The valence population of Al in AlS from energy bounds alone

AlS has a bond of 2.05 Å, with z pointing from Al to S. Ĥ is the Coulomb Hamiltonian of 9 electrons (20 more are frozen) in 8 orbitals: 7σ² 8σ² 3π⁴ 9σ¹ of Hartree–Fock (ROHF) in cc-pVTZ, and the 3 virtual combinations closest to the STO-3G space. Its rounded integrals define a finite-basis problem, not the continuum one. Energies are in mEh, with totals counted from E(ROHF) = −639.475 Eh. The spin-averaged Fock levels are 7σ −865 (86% on S), 8σ −447 (61% on S), 3π −342 (87% on S), 9σ −203 (84% on Al), 4π 242 (87% on Al) and 10σ 507 (63% on Al). Percentages are uncertified weights of orbitals on atoms and, below, of vectors in excitations i → a of the ROHF determinant (only the largest are listed).

ψ is the lowest of 616 ²A₁ states (in C₂v), and A is the valence population of Al, the number of electrons in its atomic orbitals. Operators are projected on these states. Atomic orbitals are the valence STO-3G functions, projected on the active orbitals and Löwdin-orthogonalized. Enclose ⟨A⟩ in ψ from the concavity of the lowest energy of Ĥ + λA, using a sharp floor under the second level and these trial states, found anew at each λ in fixed orbitals: configuration interaction with at most a given number of unpaired electrons, the seniority. Bounds are rounded outwards. Widths are taken from the printed bounds; other table entries, intermediate steps and diagnostics use unrounded values.

As exceptions, the worked example's bounds on ⟨A⟩, its δ and each λ* come from the printed numbers. The Ritz bound U is rounded up, and Temple's L down.

Shell by shell, ROHF gives 2×0.1425 (7σ) + 2×0.3863 (8σ) + 4×0.1327 (3π) + 0.8443 (9σ) ≈ 2.433. A's spectrum lies between A₋ = 1 and A₊ = 8. With ψ as a trial state, the lowest ²A₁ level of Ĥ + λ(A − 2.43) obeys E₀(λ) ≤ E₀(0) + λ(⟨A⟩ − 2.43). So ⟨A⟩ is enclosed by a Ritz bound U ≥ E₀(0) and Temple's L = E − σ²/(β − E) ≤ E₀(±λ), where E and σ are a trial state's mean energy and spread. β is the second level (at λ = 0, 85% 8σ → 9σ) rounded down, and is proved by an untimed Cholesky factorization after lifting the lowest state. λ is in mEh.

Seniority 5 (560 functions) has U = −40.26. At λ = 50, L = −37.925 − 25.252²/(119 + 37.925) ≈ −41.99, so ⟨A⟩ ≥ 2.43 + (−41.99 + 40.26)/50 ≈ 2.39. At λ = −50, L = −48.364 − 19.124²/(96 + 48.364) ≈ −50.90, so ⟨A⟩ ≤ 2.43 + (−40.26 + 50.90)/50 ≈ 2.65.
λ | E | σ | β | L | ⟨A⟩
−200 | −108.24 | 36.6 | 27 | −118.13 | ≤ 2.82
−100 | −62.32 | 22.7 | 78 | −66.01 | ≤ 2.69
−50 | −48.36 | 19.1 | 96 | −50.90 | ≤ 2.65
−20 | −42.81 | 19.3 | 105 | −45.34 | ≤ 2.69
0 | −40.26 | 20.5 | 110 | −43.05 | –
20 | −38.64 | 22.1 | 114 | −41.85 | ≥ 2.35
50 | −37.93 | 25.3 | 119 | −41.99 | ≥ 2.39
100 | −41.26 | 30.8 | 124 | −46.99 | ≥ 2.36
200 | −64.45 | 37.9 | 126 | −72.00 | ≥ 2.27

Summed over excited states, the uncertified curvature −E₀″(0) is χ = 2×0.186²/317 (85% 3π → 4π) + 2×0.373²/386 (79% 3π → 4π) + 2×0.266²/560 (48% 9σ → 10σ) + 2×0.359²/718 (76% 8σ → 10σ) + … ≈ 0.00235. If the uncertainty δ = U − L(0) = 2.79 and χ stayed constant, ±λ would give a width of 2δ/λ + χλ, which is least, 0.23, at λ* = √(5.58/0.00235) ≈ 49. Of the actual 0.26, rounding aside, about 49% comes from the errors of L, 47% from curvature and the rest from the error of U.

For each trial space, trying round λ in a range set by λ*, the excitation gap and A's spread, and with the width in units of 0.100, the distance from ROHF's 2.433 to the uncertified true 2.533:
trial | dimension | ms each | δ | λ* | best λ tried | lower | upper | width
ROHF | 1 | <0.1 | 390 | 580 | 200, −100 | A₋ | A₊ | 70
seniority 1 | 140 | 1 | 200 | 410 | ±200 | A₋ | 5.6 | 46
seniority 3 | 380 | 10 | 100 | 290 | ±200 | 2.0 | 3.3 | 13
seniority 5 | 560 | 31 | 2.8 | 49 | ±50 | 2.39 | 2.65 | 2.6

Every interval contains the ROHF value, 2.433, so the direction of the correlation shift is not decided. The net charge on Al, 3 − ⟨A⟩, lies in [0.35, 0.61]. Of the uncertified shift, 0.100, changes of occupation (chiefly 8σ −0.038, 3π −0.041, 9σ +0.009, 4π +0.052 and 10σ +0.022) supply 0.045. The other 0.055 is off-diagonal, A_pq times the density matrix, with its largest terms from 3π–4π (4×0.339×0.0401 ≈ 0.054), 8σ–9σ (2×0.288×0.0509 ≈ 0.029) and 9σ–10σ (2×0.219×(−0.0347) ≈ −0.015).

Varying Al–S, with new orbitals but λ kept near its best value above, seniority 5 gives:
Al–S | ROHF value | β − U | δ | λ | lower | upper
1.80 Å | 2.52 | 179 | 2.1 | ±50 | 2.48 | 2.72
2.05 Å | 2.43 | 150 | 2.8 | ±50 | 2.39 | 2.65
2.40 Å | 2.42 | 121 | 1.5 | ±50 | 2.37 | 2.54
2.80 Å | 2.3 | 148 | 0.25 | ±20 | 2.300 | 2.356
3.30 Å | 2.19 | 186 | 0.034 | ±20 | 2.192 | 2.220